Positive kernels for the spin-½ chain with XX couplings 1/r² and a transverse field

Each site n ∈ ℤ has a spin Sₙ of length ½ (ħ = 1), and

H = Σₙ Σᵣ J(r) (SˣₙSˣₙ₊ᵣ + SʸₙSʸₙ₊ᵣ) + Σₙ [−0.5 Sᶻₙ],

with J(r) = 1/r² for every r ≥ 1. Bound the ground-state energy per site, e, with no cut-off on the range.

Bounds are rounded outwards (lower ones down, upper ones up), and each term of a lower bound, such as the self-energy, is rounded down. Gaps and percentages come from the printed numbers.

For a block of ℓ adjacent spins with total spin T, let Q(ℓ) = (Tˣ)² + (Tʸ)² ≥ 0. Summed over positions, it holds each pair at distance r < ℓ with weight 2(ℓ − r), and each [(Sˣₙ)² + (Sʸₙ)²] with weight ℓ. Since J = 1, 1/4, 1/9, 1/16, 1/25, 1/36, … is convex, the numbers a(ℓ) = [J(ℓ − 1) − 2J(ℓ) + J(ℓ + 1)]/2 are positive: a(4) = 47/3600, a(5) = 37/7200, a(6) ≈ 0.00243, a(7) ≈ 0.00129, …. Per site, the sum of a(ℓ)Q(ℓ) over ℓ ≥ 4 is ½G(0) [(Sˣₙ)² + (Sʸₙ)²] + Σᵣ G(r) [SˣₙSˣₙ₊ᵣ + SʸₙSʸₙ₊ᵣ], where G equals J for r ≥ 3 and continues inwards along a straight line, G(2) = 23/144, G(1) = 5/24 and G(0) = 37/144. G is called a positive kernel because this operator is nonnegative. Odd blocks have half-integer spin and Q ≥ 1/2, so it is even at least (1/2)[a(5) + a(7) + …] ≥ 0.0036.

Taking that operator out of H leaves J − G = 19/24 at r = 1 and 13/144 at r = 2, the short-range terms, and the self-energy −(37/288) [(Sˣₙ)² + (Sʸₙ)²] = −37/576. Apart from that constant, this is the sum of the translates of

K = (19/48) (Sˣ₁Sˣ₂ + Sʸ₁Sʸ₂ + Sˣ₂Sˣ₃ + Sʸ₂Sʸ₃) + (13/144) (Sˣ₁Sˣ₃ + Sʸ₁Sʸ₃) − (1/6) (Sᶻ₁ + Sᶻ₂ + Sᶻ₃),

and so at least K's lowest level per site. The sectors of K begin at 0.25 for total Sᶻ = −3/2 (1 state), −0.175 for −½ (3), −0.3416 for ½ (3) and −0.25 for 3/2 (1). So e ≥ −0.3416 − 0.0643 + 0.0036 = −0.4023.

A matrix-product state of bond dimension 24, with blocks of over 49 spins bounded piecewise by Cauchy–Schwarz, gives e ≤ −0.3216. It has ⟨Q(4)⟩ = 0.83, ⟨Q(5)⟩ = 1.12, ⟨Q(6)⟩ = 1.20, ⟨Q(7)⟩ = 1.46 and ⟨Q(12)⟩ = 2.27. Its Σ a(ℓ)[⟨Q(ℓ)⟩ − min Q(ℓ)] over 4 ≤ ℓ ≤ 49 is 0.0228, which is 28% of the gap from −0.3216 down to −0.4023.

Using only blocks with ℓ ≥ 6 gives G(0), …, G(4) ≈ 0.1011, 0.0889, 0.0767, 0.0644, 0.0522, so J − G ≈ 0.9111, 0.1733, 0.0467, 0.0103. Sharing each remaining term unevenly among its copies on five spins gives

K = 0.2 (Sˣ₁Sˣ₂ + Sʸ₁Sʸ₂) + 0.25555 (Sˣ₂Sˣ₃ + Sʸ₂Sʸ₃) + 0.25555 (Sˣ₃Sˣ₄ + Sʸ₃Sʸ₄) + 0.2 (Sˣ₄Sˣ₅ + Sʸ₄Sʸ₅) + 0.1 (Sˣ₁Sˣ₃ + Sʸ₁Sʸ₃) − 0.0267 (Sˣ₂Sˣ₄ + Sʸ₂Sʸ₄) + 0.1 (Sˣ₃Sˣ₅ + Sʸ₃Sʸ₅) + 0.02335 (Sˣ₁Sˣ₄ + Sʸ₁Sʸ₄) + 0.02335 (Sˣ₂Sˣ₅ + Sʸ₂Sʸ₅) + 0.0103 (Sˣ₁Sˣ₅ + Sʸ₁Sʸ₅) − 0.04 Sᶻ₁ − 0.16 Sᶻ₂ − 0.1 Sᶻ₃ − 0.16 Sᶻ₄ − 0.04 Sᶻ₅.

The lowest sectors of K begin at −0.280 for total Sᶻ = −½, −0.3157 for ½, −0.3155 for 3/2 and −0.25 for 5/2. So e ≥ −0.3157 − 0.0253 (self-energy) + 0.0011 (odd blocks) − 0.0001 (rounding of the couplings) = −0.34.

Below, couplings that fit in a cluster are bounded by minimizing over density matrices with equal left and right marginals. The longer ones are each set to their least value, −0.5 J(r), or absorbed in a kernel that equals J at those distances. It is the straight line, or an optimized one that may hold any squares of weighted sums of 25 adjacent spins and reweight the odd blocks. A gap is the distance to −0.3216 as a fraction of |e| ≈ 0.3216.

spins | ΣJ beyond the cluster | bond by bond | gap | straight line | gap | optimized | gap | its time
3 | 0.39 | −0.532 | 65% | −0.378 | 18% | −0.373 | 16% | 0.08 s
4 | 0.28 | −0.485 | 51% | −0.349 | 8.5% | −0.345 | 7.3% | 0.1 s
5 | 0.22 | −0.436 | 36% | −0.340 | 5.7% | −0.337 | 4.8% | 0.1 s
6 | 0.18 | −0.428 | 33% | −0.337 | 4.8% | −0.336 | 4.5% | 0.1 s
7 | 0.15 | −0.402 | 25% | −0.333 | 3.5% | −0.3305 | 2.8% | 0.3 s
8 | 0.13 | −0.396 | 23% | −0.3298 | 2.5% | −0.3288 | 2.2% | 2 s

Altogether −0.3288 ≤ e ≤ −0.3216. The lower bound comes from the table's optimized entry for eight spins, by a separate certificate that is not printed. On eight spins the optimized kernel leaves a gap of 0.0072, 10 times smaller than the 0.0744 from bounding far bonds one by one. The kernels there, and the uncertified means of SˣₙSˣₙ₊ᵣ + SʸₙSʸₙ₊ᵣ, are:

r | J | straight-line G | optimized G | mean with the optimized G | in the trial state
0 | – | 0.042 | 0.028 | – | –
1 | 1.0 | 0.039 | 0.024 | −0.283 | −0.271
2 | 0.25 | 0.035 | 0.020 | 0.192 | 0.182
3 | 0.11 | 0.032 | 0.017 | −0.149 | −0.134
4 | 0.063 | 0.029 | 0.015 | 0.147 | 0.117
5 | 0.040 | 0.025 | 0.015 | −0.147 | −0.103
6 | 0.028 | 0.022 | 0.015 | 0.151 | 0.091
7 | 0.020 | 0.019 | 0.017 | −0.202 | −0.084